Bounds on the lowest ²B₂ and ⁴B₂ levels of He₂H₂³⁺ (cis chain, R = 1.5 bohr)

Three electrons move in the continuum around fixed nuclei: H(1), He(1), He(2) and H(2) form a chain with bonds R, bond angles of 120° and a dihedral angle of 0°, where R = 1.5. In atomic units Ĥ = h₁ + h₂ + h₃ + 1/r₁₂ + 1/r₁₃ + 1/r₂₃, with h = −∇²/2 − 1/r_H(1) − 2/r_He(1) − 2/r_He(2) − 1/r_H(2). Energies omit the nuclear repulsion, 2·2/1.5 + 4/1.5 + 2·2/2.598 + 1/3 ≈ 7.206. The point group is C2v, with H(1) at (0, −1.50, 0.87), He(1) at (0, −0.75, −0.43), He(2) at (0, 0.75, −0.43) and H(2) at (0, 1.50, 0.87). In each of the sectors ²B₂ (transforming like y) and ⁴B₂, the levels are E₀ ≤ E₁ ≤ …, with each multiplet counted once. Enclose E₀.

Bounds are rounded outwards (lower ones and ρ down, upper ones up). Percentage gaps come from the printed numbers.

The simplest bound unites the centres. With the hydrogen-like g_A = −∇²/2 − 6/r_A, h = (1/6)g_H(1) + (1/3)g_He(1) + (1/3)g_He(2) + (1/6)g_H(2), so dropping the repulsion and filling each g's shells gives at least −40.5 for doublets (1s² 2s) and −27 for quartets (1s 2s 2p). The states of h below −0.92 are counted by the eigenvalues above 1 of its Birman–Schwinger kernel. Expanding that in 2024 Sturmians, with a bound on the rest, shows that eigenvalue number 28 is at most 0.972, so there are only 27: 11×a₁ + 7×b₂ + 6×b₁ + 3×a₂. Gaussian orbitals |i⟩ approximate those, and 2×b₁ + 4×a₁ + 3×b₂ + a₂ more allow for correlation. Bounds on their residuals prove h ≥ Σ eᵢ|i⟩⟨i| − 0.92(1 − P), where P projects on all 37. These are the main ones used below, with their radius about the centre of charge, their mean inverse distance from each kind of centre (which shows where they sit) and their e:

orbital | √⟨r²⟩ | ⟨1/r_H(1)⟩ | ⟨1/r_He(1)⟩ | e
1a₁ | 1.05 | 0.54 | 1.38 | −4.698
1b₂ | 1.24 | 0.57 | 1.39 | −3.906
2a₁ | 1.68 | 0.74 | 0.67 | −2.784
1b₁ | 1.67 | 0.47 | 0.69 | −2.447
2b₂ | 2.0 | 0.85 | 0.65 | −2.361
3a₁ | 2.1 | 0.53 | 0.65 | −2.184
4a₁ | 2.1 | 0.44 | 0.64 | −1.939
1a₂ | 2.2 | 0.46 | 0.54 | −1.765
3b₂ | 2.7 | 0.39 | 0.54 | −1.690
5a₁ | 2.4 | 0.45 | 0.49 | −1.623

Without repulsion a configuration has its bare energy, the sum of its e. Bazley's projection restores part of the repulsion: by Cauchy–Schwarz, 1/r₁₂ is at least the operator that is (Q r₁₂ Q)⁻¹ on a set Q of orbital pairs and 0 elsewhere. One use of it is to split Ĥ into pairs, as half the sum of hᵢ + hⱼ + 2/rᵢⱼ. Each term is then above −7.413 (³B₂) as a triplet and −7.735 (¹A₁) as a singlet. That gives (3/4)(−7.413 − 7.735) ≥ −11.361 for doublets, which have on average 3/2 pairs of each kind, and (3/2)(−7.413) ≥ −11.120 for quartets, whose three pairs are all triplets. With the three projected repulsions kept together, a state with an electron outside P is only known to lie above the other two electrons' bound plus that electron's −0.92. That is a ceiling on the bounds, at −8.499 − 0.92 = −9.419 for doublets and −7.995 − 0.92 = −8.915 for quartets. With all pairs in Q, the sectors with the lowest bounds are:

sector | lowest configuration | bare | configurations | E₀ ≥
²B₂ | (1a₁)² 1b₂ | −4.698 − 4.698 − 3.906 = −13.302 | 4340 | −10.947
²A₁ | 1a₁ (1b₂)² | −4.698 − 3.906 − 3.906 = −12.510 | 4460 | −10.279
²B₁ | (1a₁)² 1b₁ | −4.698 − 4.698 − 2.447 = −11.843 | 4096 | −9.811
²A₂ | (1a₁)² 1a₂ | −4.698 − 4.698 − 1.765 = −11.161 | 3976 | ceiling
⁴B₂ | 1a₁ 1b₂ 2a₁ | −4.698 − 3.906 − 2.784 = −11.388 | 1990 | −9.727
⁴A₁ | 1a₁ 1b₂ 2b₂ | −4.698 − 3.906 − 2.361 = −10.965 | 1960 | −9.395
⁴A₂ | 1a₁ 1b₂ 1b₁ | −4.698 − 3.906 − 2.447 = −11.051 | 1916 | −9.340
⁴B₁ | 1a₁ 1b₂ 1a₂ | −4.698 − 3.906 − 1.765 = −10.369 | 1904 | ceiling

The next bare energies in ²B₂ are (1a₁)² 2b₂ at −11.757, 1a₁ 1b₂ 2a₁ at −11.388 and (1a₁)² 3b₂ at −11.086. The next bare energies in ⁴B₂ are 1a₁ 1b₂ 3a₁ at −10.788, 1a₁ 1b₂ 4a₁ at −10.543 and 1a₁ 1b₂ 5a₁ at −10.227. With Q limited to pairs of the lowest orbitals (34 s in all), the ceiling and the first two levels' bounds are:

orbitals | ²B₂ ceiling | E₀ ≥ | E₁ ≥ | ⁴B₂ ceiling | E₀ ≥ | E₁ ≥
2 | −9.493 | −11.123 | −10.935 | −8.962 | −10.827 | −10.227
3 | −9.484 | −11.114 | −10.926 | −8.958 | −10.223 | −9.978
4 | −9.481 | −11.111 | −10.923 | −8.958 | −10.223 | −9.978
6 | −9.464 | −11.073 | −10.235 | −8.942 | −9.962 | −9.798
9 | −9.460 | −11.048 | −9.956 | −8.938 | −9.784 | −9.642
13 | −9.456 | −11.043 | −9.950 | −8.937 | −9.772 | −9.317
27 | −9.449 | −11.023 | −9.928 | −8.932 | −9.759 | −9.212
32 | −9.428 | −10.981 | −9.889 | −8.920 | −9.737 | −9.188
37 | −9.419 | −10.947 | −9.872 | −8.915 | −9.727 | −9.174

For a normalized ψ of K symmetrized correlated Gaussians, λ = ⟨Ĥ⟩ is an upper bound and r = (Ĥ − λ)ψ is the residual. If λ < ρ ≤ E₁, then (Ĥ − E₀)(Ĥ − ρ) ≥ 0, which gives Temple's E₀ ≥ λ − ‖r‖²/(ρ − λ). Even with half its kinetic energy, h is certified to stay above −7.2. So with T the electrons' kinetic energy and any s > 0, Ĥ + c ≥ (T + s)/2 for c = 21.6 + s/2. Dividing the product by Ĥ + c discounts the residual's short wavelengths, and gives the weighted bound E₀ ≥ λ − μ(ρ + c)/(ρ − λ) for a certified μ ≥ 2⟨r|(T + s)⁻¹|r⟩. Both norms are rounded up far enough to cover the rounding of λ.

²B₂ has ρ = −9.872, s = 5 and c = 24.1:

K | λ | ‖r‖² | μ | Temple's bound | weighted bound | seconds
2 | −10.565 | 11.5 | 0.340 | −27.2 | −17.546 | 0.2
4 | −10.697 | 9.49 | 0.190 | −22.3 | −13.974 | 0.4
8 | −10.774 | 7.77 | 0.110 | −19.39 | −12.510 | 0.8
16 | −10.816 | 4.71 | 0.0446 | −15.81 | −11.489 | 2.1
32 | −10.836 | 2.95 | 0.0160 | −13.90 | −11.073 | 6.5
64 | −10.8426 | 1.79 | 0.00510 | −12.69 | −10.9174 | 25
128 | −10.8446 | 0.971 | 0.00145 | −11.843 | −10.8659 | 92

In the last row ρ − λ = 0.9726, so the weighted bound subtracts 0.00145·14.228/0.9726 ≤ 0.0213.

⁴B₂ has ρ = −9.174, s = 5 and c = 24.1:

K | λ | ‖r‖² | μ | Temple's bound | weighted bound | seconds
2 | −9.363 | 10.4 | 0.332 | −64.4 | −35.583 | 0.2
4 | −9.500 | 7.80 | 0.196 | −33.5 | −18.474 | 0.5
8 | −9.608 | 7.54 | 0.123 | −27.0 | −13.839 | 1
16 | −9.658 | 5.03 | 0.0497 | −20.1 | −11.191 | 2.6
32 | −9.679 | 3.32 | 0.0194 | −16.26 | −10.253 | 6.4
64 | −9.687 | 1.75 | 0.00588 | −13.10 | −9.859 | 22
128 | −9.6901 | 1.05 | 0.00146 | −11.73 | −9.7324 | 96

In the last row ρ − λ = 0.5161, so the weighted bound subtracts 0.00146·14.926/0.5161 ≤ 0.0423.

Here are the lower bounds together. In brackets is each one's gap to the best upper bound, relative to the ionization energy (the ion's ground energy, from a separate trial function, less this level's upper bound: −8.455 + 10.844 = 2.389 for ²B₂) and the mean electron repulsion (1.593 for ⁴B₂).

method | ²B₂ | ⁴B₂
united centres | −40.5 (1241%) | −27 (1087%)
bare | −13.302 (103%) | −11.388 (107%)
pairs | −11.361 (22%) | −11.120 (90%)
Bazley, 37 orbitals | −10.947 (4.3%) | −9.727 (2.3%)
Temple | −11.843 (42%) | −11.73 (128%)
weighted | −10.8659 (0.89%) | −9.7324 (2.7%)
E₀ ∈ | [−10.8659, −10.8446] | [−9.727, −9.6901]

⁴B₂ − ²B₂ is in [1.1176, 1.1758], and the first row whose bound on ⁴B₂ proves that order is "Bazley, 37 orbitals". Adding at least 7.206 for the centres puts ²B₂ above −3.660, at least 1.187 above separated ground-state He + He⁺ + H⁺ + H⁺ (at most −(2 − 5/16)² − 2 ≤ −4.847, by a screened 1s² trial function). Adding at least 7.206 for the centres puts ⁴B₂ above −2.521, at least 1.979 above separated ground-state He⁺ + He⁺ + H + H⁺ (−2 − 2 − 1/2 = −4.5). The lowest doublet is ²B₂, as the same methods give ²A₁ ≥ −10.279, ²B₁ ≥ −9.811 and at least −9.419 in every other sector. The lowest quartet is ⁴B₂, as the same methods give ⁴A₁ ≥ −9.395, ⁴A₂ ≥ −9.340 and at least −8.915 in every other sector. The last trial functions have these means, which are not bounds (Σ runs over the electrons or their pairs, and equivalent centres are averaged):

state | kinetic energy | r₁₂ | Σ1/rᵢⱼ | Σ1/r_H(1) | Σ1/r_He(1)
²B₂ | 5.299 | 1.72 | 2.230 | 1.706 | 3.740
⁴B₂ | 5.426 | 2.18 | 1.593 | 1.862 | 3.246